The Hartree–Fock weight in SiBr, from energy moments

SiBr has a bond of 2.25 Å, with z pointing from Si to Br. Ĥ is the Coulomb Hamiltonian of 11 electrons (38 more are frozen) in 8 orbitals: 10σ² 11σ² 5π⁴ 12σ² 6π¹ of Hartree–Fock (ROHF) in cc-pVTZ, and the 2 virtual combinations closest to the STO-3G space. Its rounded integrals define a finite-basis problem, not the continuum one. Energies are in mEh, with totals counted from E(ROHF) = −2861.391 Eh. The spin-averaged Fock levels are 10σ −1015 (91% on Br), 11σ −610 (61% on Si), 5π −439/−437, 12σ −411 (57% on Si), 6π −112/112 and 13σ 276 (73% on Si). Percentages are uncertified weights of orbitals on atoms and, below, of vectors in excitations i → a of the ROHF determinant (only the largest are listed).

ψ is the lowest of 252 ²B₁ states (in C₂v), with energy E₀. Bound w = |⟨Φ|ψ⟩|², for the ROHF determinant Φ, from its Lanczos coefficients a_k (diagonal) and b_k, which encode its energy moments, and a sharp floor under the second level. Bounds are rounded outwards. Widths are taken from the printed bounds; other table entries, intermediate steps and diagnostics use unrounded values.

As exceptions, (V/D)², the share of the variance and the share of the slack come from the printed numbers.

The second ²B₁ level (90% 5π → 6π), rounded down, is β = 213. A verified Cholesky factorization of Ĥ − β plus a rank-one term proves that only ψ lies below it (this step needs the whole matrix, and is not timed below). So w is Φ's whole weight below 213. These are the heaviest excitations in ψ, each with the norm V and mean energy D of its part of ĤΦ, and the first-order weight (V/D)² (all uncertified):
excitation | coupling V | energy D | (V/D)² | weight in ψ
11σ 12σ → 6π² | 56 | 868 | 0.0042 | 0.0070
12σ² → 6π² | 39 | 587 | 0.0044 | 0.0045
12σ² → 13σ² | 67 | 883 | 0.0058 | 0.0043
5π 12σ → 6π 13σ | 56 | 869 | 0.0042 | 0.0039
11σ² → 6π² | 56 | 982 | 0.0033 | 0.0039

Their V² make up 62% of the variance, b₁² = 157.74². With a₁ = 0, Cantelli's inequality gives w ≥ 213²/(213² + 157.74²) ≈ 0.645. Next, a₂ = 1083.42, so the Ritz values are 541.71 ∓ √(541.71² + 157.74²) = −22.50 and 1105.92. As E₀ is below the first, averaging (Ĥ − 1105.92)² in Φ gives w ≤ (157.74² + 1105.92²)/1128.42² ≈ 0.981 (Gauss). For the other side, the pivots of the Lanczos matrix minus β start from d₁ = −213, with d₂ = 1083.42 − 213 + 157.74²/213 = 987.2. Closing the chain with a* = β + b₂²/d₂ = 213 + 503.28²/987.2 = 469.6 makes β an eigenvalue, with the levels −39.8, 213 and 1379.7 (Gauss–Radau) and the lowest eigenvector (1, −0.2520, 0.2490). No spectrum with these moments has less weight below β (Chebyshev–Markov–Stieltjes), so w ≥ 1/(1 + 0.2520² + 0.2490²) ≈ 0.888.

Repeating this for 10 steps (0.4 ms to find a_k and b_k), the lowest levels also enclose E₀ (Lehmann, Ritz). The last column uses the uncertified w = 0.96754:
k | a_k | b_k | d_k | a* | E₀ ≥ | E₀ ≤ | w ≥ | w ≤ | width/(1 − w)
1 | 0 | 158 | −213 | 96 | −116.9 | 0 | 0.645 | 1 | 11
2 | 1083 | 503 | 987 | 470 | −39.8 | −22.4 | 0.888 | 0.981 | 2.9
3 | 1877 | 870 | 1407 | 751 | −29.6 | −25.4 | 0.945 | 0.973 | 0.86
4 | 2420 | 1284 | 1669 | 1201 | −27.6 | −26.1 | 0.959 | 0.971 | 0.37
5 | 3069 | 1410 | 1867 | 1278 | −26.92 | −26.41 | 0.9644 | 0.9691 | 0.14
6 | 3201 | 1631 | 1923 | 1596 | −26.73 | −26.51 | 0.9662 | 0.9685 | 0.071
7 | 3455 | 1575 | 1858 | 1549 | −26.644 | −26.554 | 0.9670 | 0.9682 | 0.037
8 | 2377 | 851 | 829 | 1088 | −26.621 | −26.588 | 0.96735 | 0.96781 | 0.014
9 | 2140 | 1283 | 1052 | 1777 | −26.615 | −26.600 | 0.96744 | 0.96767 | 0.0071
10 | 3343 | 1507 | 1565 | 1664 | −26.6115 | −26.6049 | 0.96748 | 0.96760 | 0.0037

At k = 3, 80% of the slack is in the lower bound, whose spectrum puts 0.035 at 213. The true second level has 0.00033, and the heaviest excited levels have 0.0040 at 501 (76% 12σ² → 6π²), 0.0031 at 711 (74% 11σ 12σ → 6π²) and 0.0028 at 1204 (46% 11σ² → 13σ²), uncertified. Lowering β to 93 or 21 would leave w ≥ 0.885 or 0.620. Knowing E₀ = −26.61 would give Eckart's w ≥ 213/239.61 ≈ 0.888, and Gordon's w ≤ 1/(1 + (26.61/157.74)²) ≈ 0.973, and then [0.956, 0.970] at k = 2, [0.9649, 0.9683] at k = 3 and [0.9666, 0.9679] at k = 4.

Varying Si–Br, with new orbitals each time:
Si–Br | b₁ | a₂ | b₂ | β | w ≥ (Cantelli) | w at k = 2 | w later | heaviest excitation
2.25 Å | 158 | 1083 | 503 | 213 | 0.645 | [0.888, 0.981] | [0.9644, 0.9691] at k = 5 | 0.70% 11σ 12σ → 6π²
2.60 Å | 152 | 915 | 405 | 166 | 0.543 | [0.859, 0.975] | [0.9594, 0.9630] at k = 6 | 0.96% 11σ² → 6π²
3.00 Å | 147 | 808 | 318 | 126 | 0.423 | [0.838, 0.970] | [0.9534, 0.9574] at k = 7 | 1.4% 11σ² → 6π²
3.60 Å | 142 | 747 | 230 | 87 | 0.271 | [0.832, 0.968] | [0.9474, 0.9515] at k = 8 | 1.7% 11σ² → 6π²

So w falls at each step from 2.25 Å to 3.60 Å.